Free energy of the three-state Potts antiferromagnet on a two-dimensional net with coordination 2, 3 and 6

The infinite net has sites A, B, C and D in each cell (x,y). The bonds are A–B, A–D, A–D(0,−1), B–D, B–D(0,−1), C–D, C–D(−1,0) and their translates, where a bare letter means cell 0. Each site has one of the colours a, b, c, and δᵢⱼ is 1 for equal colours and 0 otherwise. The Boltzmann weight has a factor (1/3)^δᵢⱼ for each bond. Z sums these weights on a box of N sites with free boundaries. Bound p = lim (ln Z)/N, which is −βf per site.

Bounds are rounded outwards (lower ones down, upper ones up). Gaps and percentages come from the printed numbers.

Give the states a, b, c independent probabilities (1/8, 7/16, 7/16) on A and B; (1/11, 5/11, 5/11) on C; (9/11, 1/11, 1/11) on D. By Gibbs–Bogoliubov, p is at least any state's entropy plus its mean log weight, here 0.87537 + 0.35994 ln(1/3), so p ≥ 0.4799.

Order the sites by y, then x, then letter, and write the weight as a product of one factor W per site, which depends on that site and on a few earlier ones, its shield. Summing over the last site turns its W into a number R(shield), and so on backwards, so each site multiplies Z by between min R and max R. Moving a positive factor from some sites in one W to their translates in another leaves p unchanged, and can make R more even. Each site is numbered 0, and its shield 1, 2, … is the first k of its list, but always includes those before the semicolon, with which it interacts.
A: D(0,−1); D(−1,0), D(1,−1), D(2,−1), D(−2,0), D(3,−1), D(−3,0)
B: A, D(0,−1); D(−1,0), D(1,−1), D(2,−1), D(−2,0), D(3,−1)
C: D(−1,0); A, B, D(1,−1), D(2,−1), D(−2,0), D(3,−1)
D: C, B, A; D(1,−1), D(−1,0), D(2,−1), D(−2,0)
Shield states are listed up to permuting the colours.

With nothing moved, only the sites that interact with site 0 matter.
A: W = (1/3)^δ₀₁, and R = 1/3 + 2 = 7/3 always.
B: W = (1/3)^(δ₀₁ + δ₀₂), so R(aa) = 1/9 + 2 = 19/9, R(ab) = 2×1/3 + 1 = 5/3.
C: W = (1/3)^δ₀₁, and R = 1/3 + 2 = 7/3 always.
D: W = (1/3)^(δ₀₁ + δ₀₂ + δ₀₃), so R(aaa) = 1/27 + 2 = 55/27, R(aab) = R(aba) = R(abb) = 1/9 + 1/3 + 1 = 13/9, R(abc) = 3×1/3 = 1.
Hence 7/3 × 5/3 × 7/3 × 1 ≤ e^(4p) ≤ 7/3 × 19/9 × 7/3 × 55/27, and 0.551 ≤ p ≤ 0.789.

At k = 1, move factors from 1,2 of B to 0,1 of A and 2,3 of D to 0,1 of B.
A: W = (1/3)^δ₀₁ · (6/5)^δ₀₁, and R = 2/5 + 2 = 12/5 always.
B: W = (1/3)^(δ₀₁ + δ₀₂) · (5/6)^δ₁₂ · (7/5)^δ₀₁, so R(aa) = 7/54 + 2×5/6 = 97/54, R(ab) = 7/15 + 1/3 + 1 = 9/5.
C: W = (1/3)^δ₀₁, and R = 1/3 + 2 = 7/3 always.
D: W = (1/3)^(δ₀₁ + δ₀₂ + δ₀₃) · (5/7)^δ₂₃, so R(aaa) = 5/189 + 2×5/7 = 275/189, R(aab) = R(aba) = 1/9 + 1/3 + 1 = 13/9, R(abb) = 5/21 + 5/63 + 5/7 = 65/63, R(abc) = 3×1/3 = 1.
Hence 12/5 × 97/54 × 7/3 × 1 ≤ e^(4p) ≤ 12/5 × 9/5 × 7/3 × 275/189, and 0.577 ≤ p ≤ 0.672.

At k = 3, move factors from 1,2 of B to 0,1 of A; 1,2 of C to 2,0 of A; 1,3 of C to 3,0 of B; 2,3 of C to 1,0 of B; 2,3 of D to 0,1 of B; 1,2 of D to 0,3 of C and 1,3 of D to 0,2 of C.
A: W = (1/3)^δ₀₁ · (11/9)^δ₀₁ · (13/14)^δ₀₂, so R(aaa) = R(aab) = 143/378 + 2 = 899/378, R(aba) = R(abb) = R(abc) = 11/27 + 13/14 + 1 = 883/378.
B: W = (1/3)^(δ₀₁ + δ₀₂) · (9/11)^δ₁₂ · (13/14)^δ₀₃ · (45/44)^δ₀₁ · (14/11)^δ₀₁, so R(aaa) = 0.110 + 2×0.818 = 1.746, R(aab) = 0.118 + 0.760 + 0.818 = 1.696, R(aba) = 0.403 + 0.333 + 1 = 1.736, R(abb) = 0.4339 + 0.3095 + 1 ≈ 1.743, R(abc) = 0.434 + 0.333 + 0.929 = 1.696.
C: W = (1/3)^δ₀₁ · (14/13)^(δ₁₂ + δ₁₃) · (44/45)^δ₂₃ · (14/11)^(δ₀₂ + δ₀₃), so R(aaa) = 0.612 + 2×1.134 = 2.880, R(aab) = R(aba) = 0.4569 + 1.3706 + 1.0769 ≈ 2.904, R(abb) = 0.326 + 1.584 + 0.978 = 2.888, R(abc) = 0.333 + 2×1.273 = 2.879.
D: W = (1/3)^(δ₀₁ + δ₀₂ + δ₀₃) · (11/14)^(δ₁₂ + δ₁₃ + δ₂₃), so R(aaa) = 0.01797 + 2×0.48506 ≈ 0.9881, R(aab) = R(aba) = R(abb) = 0.087 + 0.262 + 0.786 = 1.135, R(abc) = 3×0.3333 ≈ 1.000.
Hence, rounding outwards, 883/378 × 1.695 × 2.878 × 0.9880 ≤ e^(4p) ≤ 899/378 × 1.747 × 2.905 × 1.135, and 0.605 ≤ p ≤ 0.655.

Next, arbitrary moved factors are optimized for each side separately, the lower one by a local search. The upper bound is then the Markov entropy decomposition, which replaces the entropy per site by that of a site given its shield. Gaps are relative to Δ = p − 0.4578, the gain over uniformly random states, which is 0.179 at the midpoint of the best bounds.
k | shield states | p ≥ | p ≤ | gap/Δ | time
1 | 9 | 0.585 | 0.670 | 47% | 0.2 s
2 | 11 | 0.610 | 0.670 | 34% | 0.2 s
3 | 20 | 0.6335 | 0.6436 | 5.6% | 0.2 s
4 | 56 | 0.6361 | 0.6382 | 1.2% | 0.3 s
5 | 164 | 0.63674 | 0.63760 | 0.48% | 0.6 s
6 | 488 | 0.63696 | 0.63713 | 0.095% | 4 s
7 | 1,460 | 0.637006 | 0.637081 | 0.042% | 3 s

The Bethe approximation, 0.6588, lies 12% of Δ above the best upper bound. At k = 6, the upper bound is 0.789 with nothing moved, no better with one-site factors, 0.6484 with pairs, 0.63715 with triples and 0.63713 with four-site factors, as with all factors.

The local distribution that attains the k = 7 upper bound has, uncertified, ⟨δᵢⱼ⟩ = 0.167, against 0.206 in the product state. With the weight (1/3)^(δᵢⱼ) changed to w^(δᵢⱼ), w = 50/153 gives p ≤ 0.631330 and w = 17/50 gives p ≤ 0.642906. As p is convex in ln w, with slope (7/4)⟨δᵢⱼ⟩, chords to p ≥ 0.637006 prove 0.1637 ≤ ⟨δᵢⱼ⟩ ≤ 0.1703, averaged over bonds. For the entropy s = p − (7/4)⟨δᵢⱼ⟩ ln(1/3) that means 0.951 ≤ s ≤ 0.965, out of ln 3 = 1.099.